# Squares built from the electrons' equations of motion: the out-of-plane π electrons of phenylacetylene

Phenylacetylene (C₈H₆, SMILES C#Cc1ccccc1, with its heavy atoms numbered from the left). Bond lengths in Å: C1–C2 1.20; C3–C4, C5–C6, C6–C7, C3–C8 1.39; C4–C5, C7–C8 1.38. We keep 8 electrons in 8 atom-centred combinations of RHF/6-31G orbitals, and freeze the other 46. They are 1 = p(C1), 2 = p(C2), 3 = p(C3), 4 = p(C4), 5 = p(C5), 6 = p(C6), 7 = p(C7), 8 = p(C8). Only the Coulomb integrals (pp|qq) are kept, and the mean field of the others is included in h. Off-diagonal elements of h that are smaller than 20 millihartree are dropped.

H = Σ h_pq E_pq + ½ Σ (pq|rs) (E_pq E_rs − δ_qr E_ps), where E_pq = a†_p↑ a_q↑ + a†_p↓ a_q↓. It is defined by these rounded integrals, in units of 5 millihartree, with h_pq = h_qp and (pq|rs) = (qp|rs) = (rs|pq). Any others are zero.
h11 = −302, h22 = −372, h33 = −430, h44 = −393, h55 = −371, h66 = −365, h77 = −371, h88 = −393, h12 = −38, h13 = 6, h23 = −28, h34 = −28, h38 = −28, h45 = −28, h56 = −28, h67 = −28, h78 = −28
(11|11) = 125, (11|22) = 71, (11|33) = 38, (11|44) = 29, (11|55) = 21, (11|66) = 19, (11|77) = 21, (11|88) = 29, (22|22) = 131, (22|33) = 65, (22|44) = 41, (22|55) = 28, (22|66) = 25, (22|77) = 28, (22|88) = 41, (33|33) = 131, (33|44) = 65, (33|55) = 41, (33|66) = 36, (33|77) = 41, (33|88) = 65, (44|44) = 126, (44|55) = 65, (44|66) = 41, (44|77) = 36, (44|88) = 41, (55|55) = 126, (55|66) = 65, (55|77) = 41, (55|88) = 36, (66|66) = 126, (66|77) = 65, (66|88) = 41, (77|77) = 126, (77|88) = 65, (88|88) = 126

Proved bounds are rounded outwards, and the gaps between them come from the printed numbers. Means, estimates and other approximate numbers below are rounded one at a time, so a list of them can miss its exact total in the last digit, and one that shows as zero may just be small. The bounds and gains that are used to compare choices come from unrounded coefficients, so a proof with rounded ones can differ from them. Choices that are combined are tuned again together, so their gains do not simply add.

The aim is to bound the lowest energy E of 8 electrons from below, with one pair of squares for each spin orbital. Write a1 = a_1↑, s1↓ = 2 a†_1↓ a_1↓ − 1, z1 = E_11 − 1, T12 = E_12 + E_21 and |A|² = A†A. In these terms,
H = −1797 − 11.5 z1 − 7.5 z2 − 13.5 z3 − 12 z4 − 11 z5 − 10 z6 − 11 z7 − 12 z8 − 38 T12 + 6 T13 − 28 T23 − 28 T34 − 28 T38 − 28 T45 − 28 T56 − 28 T67 − 28 T78 + 62.5 z1² + 65.5 z2² + 65.5 z3² + 63 z4² + 63 z5² + 63 z6² + 63 z7² + 63 z8² + 71 z1 z2 + 38 z1 z3 + 29 z1 z4 + 21 z1 z5 + 19 z1 z6 + 21 z1 z7 + 29 z1 z8 + 65 z2 z3 + 41 z2 z4 + 28 z2 z5 + 25 z2 z6 + 28 z2 z7 + 41 z2 z8 + 65 z3 z4 + 41 z3 z5 + 36 z3 z6 + 41 z3 z7 + 65 z3 z8 + 65 z4 z5 + 41 z4 z6 + 36 z4 z7 + 41 z4 z8 + 65 z5 z6 + 41 z5 z7 + 36 z5 z8 + 65 z6 z7 + 41 z6 z8 + 65 z7 z8

## A trial state

For an upper bound use a Gutzwiller state ψ. Start from the determinant with these molecular orbitals, given as unnormalized combinations of orbitals 1 to 8:
two electrons in each of (−5, 10, 50, 32, 0, −16, 0, 32), (0, −1, 0, 34, 50, 33, 0, −16), (0, −1, 0, −16, 0, 33, 50, 34) and (50, 36, 3, −4, 0, 3, 0, −4)
Expand it in occupations of the original orbitals, and multiply each term by g_p for every doubly occupied p, with g = (0.55, 0.9, 0.7, 0.65, 0.65, 0.65, 0.65, 0.65).
Summing exactly over its determinants gives, after rounding,
⟨z⟩ ≈ (0.06, −0.03, 0.03, −0.02, 0.00, −0.01, 0.00, −0.02), with the variances (0.33, 0.35, 0.37, 0.36, 0.35, 0.35, 0.35, 0.36)
⟨T12⟩ ≈ 1.81, ⟨T13⟩ ≈ −0.10, ⟨T23⟩ ≈ 0.52, ⟨T34⟩ ≈ 1.21, ⟨T38⟩ ≈ 1.21, ⟨T45⟩ ≈ 1.26, ⟨T56⟩ ≈ 1.24, ⟨T67⟩ ≈ 1.24, ⟨T78⟩ ≈ 1.26
and E ≤ −1995.63.

## The squares

The commutator [a_p, H] is a sum of hops h_pq a_q, plus a_p times the potential of the other electrons. Take an operator of that form, with adjustable coefficients:
B_p = (φ_p + Δ_p s_p↓) a_p + Σ f_pq a_q, with φ_p = v_p + Σ Λ_pq z_q, and both sums over q ≠ p.
If B_p were exactly [a_p, H − μN], and removing an electron from p and adding one to it each cost a sharp energy w, measured from the chemical potential μ, then w a_p + B_p and w a_p† − B_p† would both annihilate the ground state. Scaling w and B_p together only changes the weight of their squares, so our w needn't be that energy. So let G_p be (|w a_p + B_p|² + |w a_p† − B_p†|²)/4w, plus the same with the spins exchanged. Its terms with six fermion operators cancel, and expanding gives
G_p = w/2 + ½ Σ f_pq (1 − Λ_pq/2w) T_pq + Δ_p (2 z_p² − 1) + (1 + Δ_p/w) φ_p z_p + (Σ f_pq² + Δ_p² + φ_p²)/2w ≥ 0.
We allow an f_pq only where h_pq isn't zero. Then f_pq + f_qp ≈ 2 h_pq would pay for a whole hop, though it is usually best to pay for only part. Each Δ_p takes 2 Δ_p z_p² out of the repulsion, and the constant is least when w² ≈ Σ f_pq² + Δ_p² + v_p². Whatever hopping is left over can still be bounded by filling levels, and whatever repulsion is left over can be dropped, so long as it stays positive.

## Using only each orbital's own repulsion

Begin with every Λ = 0. For charges that add up to zero, the repulsion is at least about 20.8 Σ z², so equal Δ could be at most about 10.4. Tuning all the coefficients numerically, and keeping the best of five attempts after rounding, gives
w1 = 30.4, B1 = (−1.6 + 14.8 s1↓) a1 − 26.5 a2 + 1.8 a3
w2 = 54.1, B2 = (0.1 + 10.5 s2↓) a2 − 47.1 a1 − 24.5 a3
w3 = 35.6, B3 = (−0.9 + 8.9 s3↓) a3 + 2.1 a1 − 16.1 a2 − 21.5 a4 − 21.5 a8
w4 = 21, B4 = (0.4 + 9.1 s4↓) a4 − 12.7 a3 − 14.1 a5
w5 = 36.9, B5 = (0.2 + 12.8 s5↓) a5 − 24.7 a4 − 24.2 a6
w6 = 21.5, B6 = (0.5 + 8 s6↓) a6 − 14.1 a5 − 14.1 a7
w7 = 36.9, B7 = (0.2 + 12.8 s7↓) a7 − 24.2 a6 − 24.7 a8
w8 = 21, B8 = (0.4 + 9.1 s8↓) a8 − 12.7 a3 − 14.1 a7

Expanded and rounded, without the terms that round to zero, these give
G1 ≈ 15.6 − 2.4 z1 − 13.3 T12 + 0.9 T13 + 29.6 z1²
G2 ≈ 43.6 + 0.1 z2 − 23.6 T12 − 12.3 T23 + 21 z2²
G3 ≈ 26.7 − 1.1 z3 + 1.1 T13 − 8.1 T23 − 10.8 T34 − 10.8 T38 + 17.8 z3²
G4 ≈ 11.9 + 0.6 z4 − 6.4 T34 − 7.1 T45 + 18.2 z4²
G5 ≈ 24.1 + 0.3 z5 − 12.4 T45 − 12.1 T56 + 25.6 z5²
G6 ≈ 13.5 + 0.7 z6 − 7.1 T56 − 7.1 T67 + 16 z6²
G7 ≈ 24.1 + 0.3 z7 − 12.1 T67 − 12.4 T78 + 25.6 z7²
G8 ≈ 11.9 + 0.6 z8 − 6.4 T38 − 7.1 T78 + 18.2 z8²

What the unrounded G leave is
H − Σ G ≈ −1968.5 − 9.1 z1 − 7.6 z2 − 12.4 z3 − 12.6 z4 − 11.3 z5 − 10.7 z6 − 11.3 z7 − 12.6 z8 − 1.2 T12 + 4.1 T13 − 7.7 T23 − 10.9 T34 − 10.9 T38 − 8.6 T45 − 8.9 T56 − 8.9 T67 − 8.6 T78 + 32.9 z1² + 44.5 z2² + 47.7 z3² + 44.8 z4² + 37.4 z5² + 47 z6² + 37.4 z7² + 44.8 z8² + 71 z1 z2 + 38 z1 z3 + 29 z1 z4 + 21 z1 z5 + 19 z1 z6 + 21 z1 z7 + 29 z1 z8 + 65 z2 z3 + 41 z2 z4 + 28 z2 z5 + 25 z2 z6 + 28 z2 z7 + 41 z2 z8 + 65 z3 z4 + 41 z3 z5 + 36 z3 z6 + 41 z3 z7 + 65 z3 z8 + 65 z4 z5 + 41 z4 z6 + 36 z4 z7 + 41 z4 z8 + 65 z5 z6 + 41 z5 z7 + 36 z5 z8 + 65 z6 z7 + 41 z6 z8 + 65 z7 z8
Exact elimination shows that its quadratic part W(z), before rounding, is nonnegative for charges that add up to zero, so we can drop the square W(z − m), with the tuned centre m = (0.04, 0, 0.02, −0.01, −0.01, −0.02, −0.01, −0.01), which has the same sum as z. With the unrounded coefficients, that leaves a constant of at least −1878.5 and a matrix of terms in the E_pq whose eigenvalues, rounded down, are −32.7, −23.85, −21.77, −7.88, −7.72, −4.57, −0.06 and 8.4. Filling the lowest gives E ≥ −1878.5 − 2·32.7 − 2·23.85 − 2·21.77 − 2·7.88 = −2050.9.

The lower bound is at most 55.27 below the upper bound. Evaluating each nonnegative part in ψ shows where that slack lies.

| part | slack |
| --- | --- |
| G1 | 1.38 |
| G2 | 1.92 |
| G3 | 3.05 |
| G4 | 1.84 |
| G5 | 2.47 |
| G6 | 1.67 |
| G7 | 2.47 |
| G8 | 1.84 |
| the dropped square W(z − m) | 32.78 |
| the one-electron part, above its minimum | 5.85 |

## Adding the other orbitals' charges

The Δ are limited by the patterns of charges on which W nearly vanishes, and it is smallest on about (−0.8, 1.0, −1.0, 0.9, −0.9, 0.9, −0.9, 0.9). These squares make each charge fluctuate, but say nothing about how different charges are correlated, so the bound acts as if they fluctuated together in the cheapest way. A term Λ_pq lets G_p limit the covariance of z_p and z_q, so it should help most where the covariance that the bound assumes is furthest from that in ψ. The table has the ten pairs with the largest (pp|qq) + |h_pq|, and we try no others. The last column is the gain from allowing that pair's two Λ (computed, allowing several squares for each orbital, and not proved).

| pair | covariance that the bound assumes | in ψ | gain |
| --- | --- | --- | --- |
| 1–2 | −0.32 | −0.31 | 2.06 |
| 1–3 | 0.31 | 0.00 | 3.26 |
| 2–3 | −0.39 | −0.03 | 3.30 |
| 2–4 | 0.34 | −0.01 | 2.11 |
| 3–4 | −0.33 | −0.13 | 2.94 |
| 3–8 | −0.33 | −0.13 | 2.94 |
| 4–5 | −0.30 | −0.14 | 3.49 |
| 5–6 | −0.32 | −0.14 | 3.61 |
| 6–7 | −0.32 | −0.14 | 3.61 |
| 7–8 | −0.30 | −0.14 | 3.49 |

A pair can help with others though not alone, so we start from all those in the table, and leave out each in turn, smallest gain first, if 90% of their combined gain remains. With several squares still allowed, all the pairs in the table would together gain about 18.01, and 2–3, 3–4, 3–8, 4–5, 5–6, 6–7 and 7–8 alone give 16.31 of that. Tuning again as before, with just one G for each orbital, gives
w1 = 28.5, B1 = (−1.3 + 14.6 s1↓) a1 − 24.4 a2 + 2.1 a3
w2 = 54.1, B2 = (0.7 + 12.4 s2↓ + 4.8 z3) a2 − 46.3 a1 − 24.1 a3
w3 = 63.3, B3 = (−1.8 + 19.2 s3↓ + 7.8 z2 + 1.8 z4 + 1.8 z8) a3 + 4.6 a1 − 27.7 a2 − 36.7 a4 − 36.7 a8
w4 = 36.6, B4 = (0.2 + 20 s4↓ + 13.6 z3 + 15.7 z5) a4 − 17.5 a3 − 19.6 a5
w5 = 52.5, B5 = (0.4 + 18.4 s5↓ + 0.1 z4 + 4.3 z6) a5 − 35.8 a4 − 32.6 a6
w6 = 38.7, B6 = (1 + 17.9 s6↓ + 8.6 z5 + 8.6 z7) a6 − 22.3 a5 − 22.3 a7
w7 = 52.5, B7 = (0.4 + 18.4 s7↓ + 4.3 z6 + 0.1 z8) a7 − 32.6 a6 − 35.8 a8
w8 = 36.6, B8 = (0.2 + 20 s8↓ + 13.6 z3 + 15.7 z7) a8 − 17.5 a3 − 19.6 a7

Expanded and rounded, without the terms that round to zero, these give
G1 ≈ 13.9 − 2 z1 − 12.2 T12 + 1.1 T13 + 29.2 z1²
G2 ≈ 41.3 + 0.9 z2 + 0.1 z3 − 23.2 T12 − 11.5 T23 + 24.8 z2² + 0.2 z3² + 5.9 z2 z3
G3 ≈ 42.9 − 0.2 z2 − 2.3 z3 − 0.1 z4 − 0.1 z8 + 2.3 T13 − 13 T23 − 18.1 T34 − 18.1 T38 + 0.5 z2² + 38.4 z3² + 10.2 z2 z3 + 0.2 z2 z4 + 0.2 z2 z8 + 2.3 z3 z4 + 2.3 z3 z8 + 0.1 z4 z8
G4 ≈ 13.2 + 0.1 z3 + 0.3 z4 + 0.1 z5 − 7.1 T34 − 7.7 T45 + 2.5 z3² + 40 z4² + 3.4 z5² + 21 z3 z4 + 5.8 z3 z5 + 24.3 z4 z5
G5 ≈ 33.4 + 0.5 z5 − 17.9 T45 − 15.6 T56 + 36.8 z5² + 0.2 z6² + 0.1 z4 z5 + 5.8 z5 z6
G6 ≈ 18.5 + 0.2 z5 + 1.5 z6 + 0.2 z7 − 9.9 T56 − 9.9 T67 + z5² + 35.8 z6² + z7² + 12.6 z5 z6 + 1.9 z5 z7 + 12.6 z6 z7
G7 ≈ 33.4 + 0.5 z7 − 15.6 T67 − 17.9 T78 + 0.2 z6² + 36.8 z7² + 5.8 z6 z7 + 0.1 z7 z8
G8 ≈ 13.2 + 0.1 z3 + 0.1 z7 + 0.3 z8 − 7.1 T38 − 7.7 T78 + 2.5 z3² + 3.4 z7² + 40 z8² + 5.8 z3 z7 + 21 z3 z8 + 24.3 z7 z8

What the unrounded G leave is
H − Σ G ≈ −2006.7 − 9.5 z1 − 8.1 z2 − 11.4 z3 − 12.3 z4 − 11.8 z5 − 11.5 z6 − 11.8 z7 − 12.3 z8 − 2.7 T12 + 2.7 T13 − 3.5 T23 − 2.8 T34 − 2.8 T38 − 2.4 T45 − 2.5 T56 − 2.5 T67 − 2.4 T78 + 33.3 z1² + 40.2 z2² + 21.8 z3² + 23 z4² + 21.9 z5² + 26.8 z6² + 21.9 z7² + 23 z8² + 71 z1 z2 + 38 z1 z3 + 29 z1 z4 + 21 z1 z5 + 19 z1 z6 + 21 z1 z7 + 29 z1 z8 + 48.9 z2 z3 + 40.8 z2 z4 + 28 z2 z5 + 25 z2 z6 + 28 z2 z7 + 40.8 z2 z8 + 41.6 z3 z4 + 35.2 z3 z5 + 36 z3 z6 + 35.2 z3 z7 + 41.6 z3 z8 + 40.6 z4 z5 + 41 z4 z6 + 36 z4 z7 + 40.9 z4 z8 + 46.6 z5 z6 + 39.1 z5 z7 + 36 z5 z8 + 46.6 z6 z7 + 41 z6 z8 + 40.6 z7 z8
Exact elimination shows that its quadratic part W(z), before rounding, is nonnegative for charges that add up to zero, so we can drop the square W(z − m), with the tuned centre m = (0.02, 0, 0.02, −0.01, 0, −0.02, 0, −0.01), which has the same sum as z. With the unrounded coefficients, that leaves a constant of at least −1917.79 and a matrix of terms in the E_pq whose eigenvalues, rounded down, are −17.68, −15.27, −14.9, −10.48, −10.4, −10.06, −7.86 and −2.37. Filling the lowest gives E ≥ −1917.79 − 2·17.68 − 2·15.27 − 2·14.9 − 2·10.48 = −2034.45.

The lower bound is at most 38.82 below the upper bound. Evaluating each nonnegative part in ψ shows where that slack lies.

| part | slack |
| --- | --- |
| G1 | 1.45 |
| G2 | 1.89 |
| G3 | 5.74 |
| G4 | 4.93 |
| G5 | 3.63 |
| G6 | 3.76 |
| G7 | 3.63 |
| G8 | 4.93 |
| the dropped square W(z − m) | 6.89 |
| the one-electron part, above its minimum | 1.98 |
| rounding of the total and of the rows above | −0.01 |

## Result

So −2034.45 ≤ E ≤ −1995.63 is proved for this Hamiltonian. The window is 38.82 wide (about 194 millihartree). Diagonalizing in floating point gives E ≈ −2000.22, which isn't part of the proof.

# The same method for the out-of-plane π electrons of phenylacetylene with its C1–C2 bond stretched to 1.55 Å

Phenylacetylene (C₈H₆, SMILES C#Cc1ccccc1, with its heavy atoms numbered from the left), with its C1–C2 bond stretched from 1.20 to 1.55 Å. Bond lengths in Å: C3–C4, C5–C6, C6–C7, C3–C8 1.39; C4–C5, C7–C8 1.38. We keep 8 electrons in 8 atom-centred combinations of RHF/6-31G orbitals, and freeze the other 46. They are 1 = p(C1), 2 = p(C2), 3 = p(C3), 4 = p(C4), 5 = p(C5), 6 = p(C6), 7 = p(C7), 8 = p(C8). Only the Coulomb integrals (pp|qq) are kept, and the mean field of the others is included in h. Off-diagonal elements of h that are smaller than 20 millihartree are dropped.

H = Σ h_pq E_pq + ½ Σ (pq|rs) (E_pq E_rs − δ_qr E_ps), where E_pq = a†_p↑ a_q↑ + a†_p↓ a_q↓. It is defined by these rounded integrals, in units of 5 millihartree, with h_pq = h_qp and (pq|rs) = (qp|rs) = (rs|pq). Any others are zero.
h11 = −285, h22 = −361, h33 = −427, h44 = −391, h55 = −370, h66 = −364, h77 = −370, h88 = −391, h12 = −21, h13 = 4, h23 = −27, h34 = −28, h38 = −28, h45 = −28, h56 = −28, h67 = −28, h78 = −28
(11|11) = 118, (11|22) = 60, (11|33) = 34, (11|44) = 27, (11|55) = 20, (11|66) = 18, (11|77) = 20, (11|88) = 27, (22|22) = 124, (22|33) = 64, (22|44) = 41, (22|55) = 28, (22|66) = 24, (22|77) = 28, (22|88) = 41, (33|33) = 131, (33|44) = 65, (33|55) = 41, (33|66) = 36, (33|77) = 41, (33|88) = 65, (44|44) = 126, (44|55) = 65, (44|66) = 41, (44|77) = 36, (44|88) = 41, (55|55) = 126, (55|66) = 65, (55|77) = 41, (55|88) = 36, (66|66) = 126, (66|77) = 65, (66|88) = 41, (77|77) = 126, (77|88) = 65, (88|88) = 126

The aim is to bound the lowest energy E of 8 electrons from below, with one pair of squares for each spin orbital. Write a1 = a_1↑, s1↓ = 2 a†_1↓ a_1↓ − 1, z1 = E_11 − 1, T12 = E_12 + E_21 and |A|² = A†A. In these terms,
H = −1783 − 20 z1 − 13 z2 − 15.5 z3 − 12 z4 − 11 z5 − 11 z6 − 11 z7 − 12 z8 − 21 T12 + 4 T13 − 27 T23 − 28 T34 − 28 T38 − 28 T45 − 28 T56 − 28 T67 − 28 T78 + 59 z1² + 62 z2² + 65.5 z3² + 63 z4² + 63 z5² + 63 z6² + 63 z7² + 63 z8² + 60 z1 z2 + 34 z1 z3 + 27 z1 z4 + 20 z1 z5 + 18 z1 z6 + 20 z1 z7 + 27 z1 z8 + 64 z2 z3 + 41 z2 z4 + 28 z2 z5 + 24 z2 z6 + 28 z2 z7 + 41 z2 z8 + 65 z3 z4 + 41 z3 z5 + 36 z3 z6 + 41 z3 z7 + 65 z3 z8 + 65 z4 z5 + 41 z4 z6 + 36 z4 z7 + 41 z4 z8 + 65 z5 z6 + 41 z5 z7 + 36 z5 z8 + 65 z6 z7 + 41 z6 z8 + 65 z7 z8

## A trial state

For an upper bound use a Gutzwiller state ψ. Start from the determinant with these molecular orbitals, given as unnormalized combinations of orbitals 1 to 8:
two electrons in each of (−5, 15, 50, 31, −1, −16, −1, 31), (0, −1, 0, 34, 50, 33, 0, −16), (0, −1, 0, −16, 0, 33, 50, 34) and (50, 27, 3, −4, 0, 3, 0, −4)
Expand it in occupations of the original orbitals, and multiply each term by g_p for every doubly occupied p, with g = (0.3, 0.85, 0.7, 0.65, 0.7, 0.65, 0.7, 0.65).
Summing exactly over its determinants gives, after rounding,
⟨z⟩ ≈ (0.04, 0.00, 0.03, −0.03, 0.02, −0.04, 0.02, −0.03), with the variances (0.21, 0.26, 0.38, 0.36, 0.37, 0.36, 0.37, 0.36)
⟨T12⟩ ≈ 1.52, ⟨T13⟩ ≈ −0.09, ⟨T23⟩ ≈ 0.66, ⟨T34⟩ ≈ 1.19, ⟨T38⟩ ≈ 1.19, ⟨T45⟩ ≈ 1.27, ⟨T56⟩ ≈ 1.25, ⟨T67⟩ ≈ 1.25, ⟨T78⟩ ≈ 1.27
and E ≤ −1951.40.

## Using only each orbital's own repulsion

Begin with every Λ = 0. For charges that add up to zero, the repulsion is at least about 20.86 Σ z², so equal Δ could be at most about 10.4. Tuning all the coefficients numerically, and keeping the best of five attempts after rounding, gives
w1 = 31.6, B1 = (−3.9 + 19.8 s1↓) a1 − 24.5 a2 + 1.8 a3
w2 = 22.2, B2 = (0.7 + 7.7 s2↓) a2 − 17.2 a1 − 11.7 a3
w3 = 52.1, B3 = (−1.5 + 12.1 s3↓) a3 + 3 a1 − 27.4 a2 − 30 a4 − 30 a8
w4 = 12.3, B4 = (0.4 + 5.6 s4↓) a4 − 7.1 a3 − 8.3 a5
w5 = 47, B5 = (0.7 + 15.9 s5↓) a5 − 31.7 a4 − 30.7 a6
w6 = 12.2, B6 = (0.2 + 4.6 s6↓) a6 − 8 a5 − 8 a7
w7 = 47, B7 = (0.7 + 15.9 s7↓) a7 − 30.7 a6 − 31.7 a8
w8 = 12.3, B8 = (0.4 + 5.6 s8↓) a8 − 7.1 a3 − 8.3 a7

Expanded and rounded, without the terms that round to zero, these give
G1 ≈ 12 − 6.3 z1 − 12.3 T12 + 0.9 T13 + 39.6 z1²
G2 ≈ 14.5 + 0.9 z2 − 8.6 T12 − 5.9 T23 + 15.4 z2²
G3 ≈ 39.9 − 1.8 z3 + 1.5 T13 − 13.7 T23 − 15 T34 − 15 T38 + 24.2 z3²
G4 ≈ 6.7 + 0.6 z4 − 3.6 T34 − 4.2 T45 + 11.2 z4²
G5 ≈ 31 + 0.9 z5 − 15.9 T45 − 15.4 T56 + 31.8 z5²
G6 ≈ 7.6 + 0.3 z6 − 4 T56 − 4 T67 + 9.2 z6²
G7 ≈ 31 + 0.9 z7 − 15.4 T67 − 15.9 T78 + 31.8 z7²
G8 ≈ 6.7 + 0.6 z8 − 3.6 T38 − 4.2 T78 + 11.2 z8²

What the unrounded G leave is
H − Σ G ≈ −1932.4 − 13.7 z1 − 13.9 z2 − 13.7 z3 − 12.6 z4 − 11.9 z5 − 11.3 z6 − 11.9 z7 − 12.6 z8 − 0.2 T12 + 1.6 T13 − 7.5 T23 − 9.5 T34 − 9.5 T38 − 8 T45 − 8.7 T56 − 8.7 T67 − 8 T78 + 19.4 z1² + 46.6 z2² + 41.3 z3² + 51.8 z4² + 31.2 z5² + 53.8 z6² + 31.2 z7² + 51.8 z8² + 60 z1 z2 + 34 z1 z3 + 27 z1 z4 + 20 z1 z5 + 18 z1 z6 + 20 z1 z7 + 27 z1 z8 + 64 z2 z3 + 41 z2 z4 + 28 z2 z5 + 24 z2 z6 + 28 z2 z7 + 41 z2 z8 + 65 z3 z4 + 41 z3 z5 + 36 z3 z6 + 41 z3 z7 + 65 z3 z8 + 65 z4 z5 + 41 z4 z6 + 36 z4 z7 + 41 z4 z8 + 65 z5 z6 + 41 z5 z7 + 36 z5 z8 + 65 z6 z7 + 41 z6 z8 + 65 z7 z8
Exact elimination shows that its quadratic part W(z), before rounding, is nonnegative for charges that add up to zero, so we can drop the square W(z − m), with the tuned centre m = (0.05, 0, 0.02, −0.02, −0.01, −0.01, −0.01, −0.02), which has the same sum as z. With the unrounded coefficients, that leaves a constant of at least −1823.84 and a matrix of terms in the E_pq whose eigenvalues, rounded down, are −32.2, −24.52, −22.04, −12.74, −12.71, −6.03, −2.78 and 4.31. Filling the lowest gives E ≥ −1823.84 − 2·32.2 − 2·24.52 − 2·22.04 − 2·12.74 = −2006.84.

The lower bound is at most 55.44 below the upper bound.

| part | slack |
| --- | --- |
| G1 | 1.39 |
| G2 | 1.54 |
| G3 | 4.25 |
| G4 | 1.23 |
| G5 | 3.37 |
| G6 | 0.88 |
| G7 | 3.37 |
| G8 | 1.23 |
| the dropped square W(z − m) | 33.54 |
| the one-electron part, above its minimum | 4.62 |
| rounding of the total and of the rows above | 0.02 |

## Adding the other orbitals' charges

The Δ are limited by the patterns of charges on which W nearly vanishes, and it is smallest on about (1.0, −0.8, 0.2, 0.3, −0.8, 0.6, −0.8, 0.3). The table has the ten pairs with the largest (pp|qq) + |h_pq|, and we try no others. The last column is the gain from allowing that pair's two Λ (computed, allowing several squares for each orbital, and not proved).

| pair | covariance that the bound assumes | in ψ | gain |
| --- | --- | --- | --- |
| 1–2 | −0.24 | −0.18 | 1.47 |
| 2–3 | −0.35 | −0.05 | 2.72 |
| 2–4 | 0.28 | −0.01 | 1.88 |
| 2–8 | 0.28 | −0.01 | 1.88 |
| 3–4 | −0.32 | −0.13 | 2.88 |
| 3–8 | −0.32 | −0.13 | 2.88 |
| 4–5 | −0.30 | −0.15 | 3.03 |
| 5–6 | −0.32 | −0.14 | 3.27 |
| 6–7 | −0.32 | −0.14 | 3.27 |
| 7–8 | −0.30 | −0.15 | 3.03 |

A pair can help with others though not alone, so we start from all those in the table, and leave out each in turn, smallest gain first, if 90% of their combined gain remains. With several squares still allowed, all the pairs in the table would together gain about 17.33, and 2–3, 3–4, 3–8, 4–5, 5–6, 6–7 and 7–8 alone give 15.69 of that. Tuning again as before, with just one G for each orbital, gives
w1 = 23.7, B1 = (−2.9 + 15.7 s1↓) a1 − 17.6 a2 + 1.7 a3
w2 = 32.6, B2 = (1.3 + 12.8 s2↓ + 4.1 z3) a2 − 24.2 a1 − 16.8 a3
w3 = 70.1, B3 = (−2.1 + 18.8 s3↓ + 7.4 z2 + 2 z4 + 2 z8) a3 + 5.1 a1 − 36.5 a2 − 38.8 a4 − 38.8 a8
w4 = 34.4, B4 = (0.8 + 19.1 s4↓ + 11 z3 + 13.4 z5) a4 − 16.2 a3 − 19.1 a5
w5 = 53.5, B5 = (0.9 + 18.1 s5↓ + 0.2 z4 + 3.5 z6) a5 − 36.7 a4 − 33.5 a6
w6 = 38.6, B6 = (0.9 + 18.1 s6↓ + 9.2 z5 + 9.2 z7) a6 − 22 a5 − 22 a7
w7 = 53.5, B7 = (0.9 + 18.1 s7↓ + 3.5 z6 + 0.2 z8) a7 − 33.5 a6 − 36.7 a8
w8 = 34.4, B8 = (0.8 + 19.1 s8↓ + 11 z3 + 13.4 z7) a8 − 16.2 a3 − 19.1 a7

Expanded and rounded, without the terms that round to zero, these give
G1 ≈ 8.1 − 4.8 z1 − 8.8 T12 + 0.9 T13 + 31.4 z1²
G2 ≈ 19.3 + 1.8 z2 + 0.2 z3 − 12.1 T12 − 7.9 T23 + 25.6 z2² + 0.3 z3² + 5.7 z2 z3
G3 ≈ 50 − 0.2 z2 − 2.7 z3 − 0.1 z4 − 0.1 z8 + 2.6 T13 − 17.3 T23 − 19.1 T34 − 19.1 T38 + 0.4 z2² + 37.6 z3² + 9.4 z2 z3 + 0.2 z2 z4 + 0.2 z2 z8 + 2.5 z3 z4 + 2.5 z3 z8 + 0.1 z4 z8
G4 ≈ 12.5 + 0.3 z3 + 1.2 z4 + 0.3 z5 − 6.8 T34 − 7.7 T45 + 1.8 z3² + 38.2 z4² + 2.6 z5² + 17.1 z3 z4 + 4.3 z3 z5 + 20.8 z4 z5
G5 ≈ 34.8 + 1.2 z5 + 0.1 z6 − 18.3 T45 − 16.2 T56 + 36.2 z5² + 0.1 z6² + 0.3 z4 z5 + 4.7 z5 z6
G6 ≈ 18 + 0.2 z5 + 1.3 z6 + 0.2 z7 − 9.7 T56 − 9.7 T67 + 1.1 z5² + 36.2 z6² + 1.1 z7² + 13.5 z5 z6 + 2.2 z5 z7 + 13.5 z6 z7
G7 ≈ 34.8 + 0.1 z6 + 1.2 z7 − 16.2 T67 − 18.3 T78 + 0.1 z6² + 36.2 z7² + 4.7 z6 z7 + 0.3 z7 z8
G8 ≈ 12.5 + 0.3 z3 + 0.3 z7 + 1.2 z8 − 6.8 T38 − 7.7 T78 + 1.8 z3² + 2.6 z7² + 38.2 z8² + 4.3 z3 z7 + 17.1 z3 z8 + 20.8 z7 z8

What the unrounded G leave is
H − Σ G ≈ −1973.1 − 15.2 z1 − 14.6 z2 − 13.5 z3 − 13.2 z4 − 12.7 z5 − 12.4 z6 − 12.7 z7 − 13.2 z8 − 0.1 T12 + 0.6 T13 − 1.8 T23 − 2.1 T34 − 2.1 T38 − 2 T45 − 2.1 T56 − 2.1 T67 − 2 T78 + 27.6 z1² + 36 z2² + 24.1 z3² + 24.8 z4² + 23.1 z5² + 26.6 z6² + 23.1 z7² + 24.8 z8² + 60 z1 z2 + 34 z1 z3 + 27 z1 z4 + 20 z1 z5 + 18 z1 z6 + 20 z1 z7 + 27 z1 z8 + 48.9 z2 z3 + 40.8 z2 z4 + 28 z2 z5 + 24 z2 z6 + 28 z2 z7 + 40.8 z2 z8 + 45.4 z3 z4 + 36.7 z3 z5 + 36 z3 z6 + 36.7 z3 z7 + 45.4 z3 z8 + 43.9 z4 z5 + 41 z4 z6 + 36 z4 z7 + 40.9 z4 z8 + 46.8 z5 z6 + 38.8 z5 z7 + 36 z5 z8 + 46.8 z6 z7 + 41 z6 z8 + 43.9 z7 z8
Exact elimination shows that its quadratic part W(z), before rounding, is nonnegative for charges that add up to zero, so we can drop the square W(z − m), with the tuned centre m = (0.07, −0.03, 0.02, −0.01, −0.01, −0.02, −0.01, −0.01), which has the same sum as z. With the unrounded coefficients, that leaves a constant of at least −1861.68 and a matrix of terms in the E_pq whose eigenvalues, rounded down, are −18.33, −16.54, −16.08, −13.77, −13.68, −12.09, −11.31 and −9.72. Filling the lowest gives E ≥ −1861.68 − 2·18.33 − 2·16.54 − 2·16.08 − 2·13.77 = −1991.12.

The lower bound is at most 39.72 below the upper bound.

| part | slack |
| --- | --- |
| G1 | 1.10 |
| G2 | 2.21 |
| G3 | 6.10 |
| G4 | 4.80 |
| G5 | 3.92 |
| G6 | 3.59 |
| G7 | 3.92 |
| G8 | 4.80 |
| the dropped square W(z − m) | 7.99 |
| the one-electron part, above its minimum | 1.29 |

## Result

So −1991.12 ≤ E ≤ −1951.40 is proved for this Hamiltonian. The window is 39.72 wide (about 199 millihartree). Diagonalizing in floating point gives E ≈ −1956.32, which isn't part of the proof.